Lower bounds from smaller clusters, for charges (−1, −1, +1, +2) of masses (5, 3, 2, 1)

Four point charges move in continuous three-dimensional space, with H = Σ pᵢ²/2mᵢ + Σᵢ<ⱼ qᵢqⱼ/rᵢⱼ and ħ = 1. Particles 1 to 4 have charges −1, −1, +1, +2 and masses 5, 3, 2, 1. E is the bottom of the spectrum, at zero total momentum. Labels such as 13 name groups of particles. Bound E by splitting H.

Bounds are rounded outwards (lower ones down, upper ones up). Gaps, and percentages of them, come from the printed numbers.

If H is split into pieces, E is at least the sum of their ground energies. An attraction −g/r with kinetic energy νk²/2, where the momentum k is conjugate to the separation, has the ground energy −g²/(2ν). An isolated pair has ν = 1/mᵢ + 1/mⱼ:
attracting pairs | g | ν | energy alone
13 | 1 | 0.7 | −5/7
14 | 2 | 1.2 | −5/3
23 | 1 | 5/6 | −0.6
24 | 2 | 4/3 | −1.5

Drop the repulsions (12, 34) and divide each particle's kinetic energy equally among its attractions. Rounded down, the pairs get ν₁₃ = 0.35; ν₁₄ = 0.6; ν₂₃ = 5/12; ν₂₄ = 2/3, so E ≥ −½[1/0.35 + 4/0.6 + 1/(5/12) + 4/(2/3)] ≥ −8.9620. Better, particle 1 gives 0.38 to 13 and 0.62 to 14; 2 gives 0.3 to 23 and 0.7 to 24; 3 gives 0.53 to 13 and 0.47 to 23; 4 gives 0.55 to 14 and 0.45 to 24. Then ν₁₃ = 0.341; ν₁₄ = 0.674; ν₂₃ = 0.335; ν₂₄ = 0.6833, and E ≥ −½[1/0.341 + 4/0.674 + 1/0.335 + 4/0.6833] ≥ −8.8532.

At zero total momentum p₁ can be eliminated, and any combination Σcₙpₙ with cⱼ − cᵢ = 1 (and c₁ = 0) is conjugate to the separation of i and j. A semidefinite program picks
k₁₃ = 0.363p₂ + p₃ + 0.214p₄, ν₁₃ = 0.472
k₁₄ = 0.41p₂ + 0.233p₃ + p₄, ν₁₄ = 0.904
k₂₃ = −0.443p₂ + 0.557p₃ − 0.142p₄, ν₂₃ = 0.505
k₂₄ = −0.478p₂ − 0.144p₃ + 0.522p₄, ν₂₄ = 0.96
To three decimals, Σνk² is 0.533p₂² + 0.698p₃² + 1.197p₄² + 0.398p₂·p₃ + 0.399p₂·p₄ + 0.399p₃·p₄, and twice the kinetic energy is 0.533p₂² + 0.7p₃² + 1.2p₄² + 0.4p₂·p₃ + 0.4p₂·p₄ + 0.4p₃·p₄. Unrounded, the latter minus the former is positive semidefinite. So E ≥ −½[1/0.472 + 4/0.904 + 1/0.505 + 4/0.96] ≥ −6.3452.

A triple can also keep part of a repulsion. Each takes a positive part of the kinetic form, which fixes its three ν (rounded here, with their shares of the isolated values; the rest of each is spent in triples that lack that pair). Its energy is at least inf (hφ)/φ for its Hamiltonian h and any φ > 0 (Barta). Here log φ is a polynomial of 255 terms in compactified distances, and Bernstein expansions verify the infimum. With optimized shares:
134: potential −1/r₁₃ − 0.88/r₁₄ + 1/r₃₄, with ν₁₃ = 0.5603 (80%), ν₁₄ = 0.4467 (37%), ν₃₄ = 0.3666 (24%). Its pair 13 alone would have −0.8924, and the triple is above −0.90192.
234: potential −1/r₂₃ − 0.84/r₂₄ + 1/r₃₄, with ν₂₃ = 0.6326 (76%), ν₂₄ = 0.4689 (35%), ν₃₄ = 0.1723 (11%). Its pair 23 alone would have −0.7904, and the triple is above −0.79652.
124: potential −1.12/r₁₄ − 1.16/r₂₄ + 1/r₁₂, with ν₁₄ = 0.7126 (59%), ν₂₄ = 0.7786 (58%), ν₁₂ = 0.0429 (8.0%). Its pair 14 alone would have −0.8802, and the triple is above −1.09958.
No attraction goes to 123. So E ≥ −0.90192 − 0.79652 − 1.09958 ≥ −2.7981.

From above, 200 correlated Gaussians give E ≤ −2.5031, in ball arithmetic. Relative to that energy:
pieces | E ≥ | gap | seconds
pairs, equal shares | −8.9620 | 258% | –
pairs, tuned shares | −8.8532 | 254% | –
pairs, mixed momenta | −6.3452 | 153% | 0.03
triples | −2.7981 | 12% | 77
Thus −2.7981 ≤ E ≤ −2.5031, from the row for triples. Triples close 92% of the gap that pairs leave.

The rest is uncertified. The triples' own trial energies add up to −2.7807, so up to about 5.9% of their gap comes from bounding them, and the rest from the splitting. With the repulsions dropped, the best triples would give about −6.10. In the Gaussian state the repulsion is 0.960 (12) and 0.978 (34), or 50% of the pairs' gap of 3.8421. Each triple's mean in that state exceeds its bound. The last column is the loss, relative to |E|, of the best splitting without that triple and its copies.
triple | mean | excess, over all copies | loss without it
134 | −0.80058 | 0.10134 | 26%
234 | −0.69571 | 0.10081 | 26%
124 | −1.00690 | 0.09268 | 47%

The relaxations' optimal ⟨1/r⟩, beside the Gaussian state's:
pairs | coupling | pairs' optimum | triples' optimum | Gaussians
12 | +1 | dropped | 0.78 | 0.960
13 | −1 | 2.12 | 1.1 | 0.642
14 | −2 | 2.21 | 1.4 | 1.52
23 | −1 | 1.98 | 1.0 | 0.641
24 | −2 | 2.08 | 1.2 | 1.32
34 | +2 | dropped | 0.50 | 0.489